The order of the low levels of BeHeH⁵⁺ (isosceles triangle with apex angle 90°, R = 1 bohr)

Two electrons move in the continuum around fixed nuclei: Be and H are each a distance R from He, at an angle of 90°, where R = 1. In atomic units Ĥ = h₁ + h₂ + 1/r₁₂, with h = −∇²/2 − 4/r_Be − 2/r_He − 1/r_H. Energies omit the nuclear repulsion, 2/1 + 8/1 + 4/1.4142 ≈ 12.828. The point group is Cs, with Be at (0.45, 0, 0), He at (−0.50, −0.32, 0) and H at (−0.81, 0.63, 0). Levels are numbered 1¹A′, 2¹A′, … in each sector. How much of their order can be proved?

Bounds are rounded outwards (lower ones down, upper ones up). Gaps come from the printed numbers.

The states of h below −1.82 are counted by the eigenvalues above 1 of its Birman–Schwinger kernel. Expanding that in 1518 Sturmians, with a bound on the rest, shows that eigenvalue number 15 is at most 0.966, so there are only 14: 10×a′ + 4×a″. Gaussian orbitals |i⟩ approximate those, and 6×a′ + 3×a″ more allow for correlation. Bounds on their residuals prove h ≥ Σ eᵢ|i⟩⟨i| − 1.82(1 − P), where P projects on all 23. These are the main ones used below, with their radius about the centre of charge, their mean inverse distance from each kind of centre (which shows where they sit) and their e:

orbital | √⟨r²⟩ | ⟨1/r_Be⟩ | ⟨1/r_He⟩ | ⟨1/r_H⟩ | e
1a′ | 0.597 | 3.93 | 1.08 | 0.73 | −10.779
2a′ | 0.843 | 1.26 | 2.27 | 1.09 | −6.398
3a′ | 1.11 | 1.06 | 1.02 | 1.12 | −4.557
1a″ | 1.12 | 1.13 | 0.93 | 0.72 | −4.293
4a′ | 1.5 | 1.10 | 0.68 | 0.55 | −3.693
5a′ | 1.5 | 0.88 | 0.83 | 1.10 | −3.086

Without repulsion a configuration has its bare energy, the sum of its e. A state with an electron outside P is only known to lie above −10.779 − 1.82 = −12.599, a ceiling on every bound from these orbitals. Bazley's projection restores part of the repulsion: by Cauchy–Schwarz, 1/r₁₂ is at least the operator that is (Q r₁₂ Q)⁻¹ on a set Q of configurations and 0 elsewhere, so that replacement lowers every level. Here Q holds all 529 products, and the true Ĥ in the same space gives upper bounds (15 s). Each gap is relative to the level's distance below the one-electron ion at −10.775.

level | leading configuration (uncertified) | its bare energy | lower | upper | gap
1¹A′ | (1a′)² 97% | −10.779 − 10.779 = −21.558 | −19.477 | −19.261 | 2.5%
1³A′ | 1a′ 2a′ over 99% | −10.779 − 6.398 = −17.177 | −16.222 | −16.198 | 0.44%
2¹A′ | 1a′ 2a′ 96% | −10.779 − 6.398 = −17.177 | −16.003 | −15.910 | 1.8%
2³A′ | 1a′ 3a′ 97% | −10.779 − 4.557 = −15.336 | −14.435 | −14.412 | 0.63%
3¹A′ | 1a′ 3a′ 95% | −10.779 − 4.557 = −15.336 | −14.356 | −14.312 | 1.2%
1³A″ | 1a′ 1a″ 98% | −10.779 − 4.293 = −15.072 | −14.128 | −14.104 | 0.72%
1¹A″ | 1a′ 1a″ 95% | −10.779 − 4.293 = −15.072 | −14.032 | −13.984 | 1.5%
3³A′ | 1a′ 4a′ 97% | −10.779 − 3.693 = −14.472 | −13.651 | −13.628 | 0.81%
4¹A′ | 1a′ 4a′ 92% | −10.779 − 3.693 = −14.472 | −13.560 | −13.502 | 2.1%
4³A′ | 1a′ 5a′ 94% | −10.779 − 3.086 = −13.865 | −13.182 | −13.129 | 2.3%

The same calculation puts every other level at −13.124 or above, so exactly 5·1 + 5·3 = 20 states lie lower, counting each level's spin and spatial degeneracy. The proved order is 1¹A′ < 1³A′ < 2¹A′ < 2³A′ < 3¹A′ < 1³A″ < 1¹A″ < 3³A′ < 4¹A′ < 4³A′.

Separate Temple–Lehmann bounds with correlated Gaussians narrow 1¹A′ to [−19.2749983, −19.2749616], 1³A′ to [−16.200882, −16.200660], 2¹A′ to [−15.92017, −15.91933] and 1³A″ to [−14.109471, −14.108536].

Where one configuration makes up at least half of both a triplet and a singlet of the same symmetry, the best of these enclosures test Hund's rule. The means are those of the pure configuration in each spin:

configuration | levels | ⟨r₁₂⟩ | ⟨1/r₁₂⟩ | singlet − triplet | lower level
1a′ 2a′ | 1³A′, 2¹A′ | 1.15, 1.04 | 0.994, 1.30 | [0.280490, 0.281552] | triplet
1a′ 3a′ | 2³A′, 3¹A′ | 1.23, 1.15 | 0.963, 1.12 | [0.056, 0.123] | triplet
1a′ 1a″ | 1³A″, 1¹A″ | 1.18, 1.09 | 1.01, 1.19 | [0.076536, 0.125471] | triplet
1a′ 4a′ | 3³A′, 4¹A′ | 1.36, 1.32 | 0.879, 1.06 | [0.068, 0.149] | triplet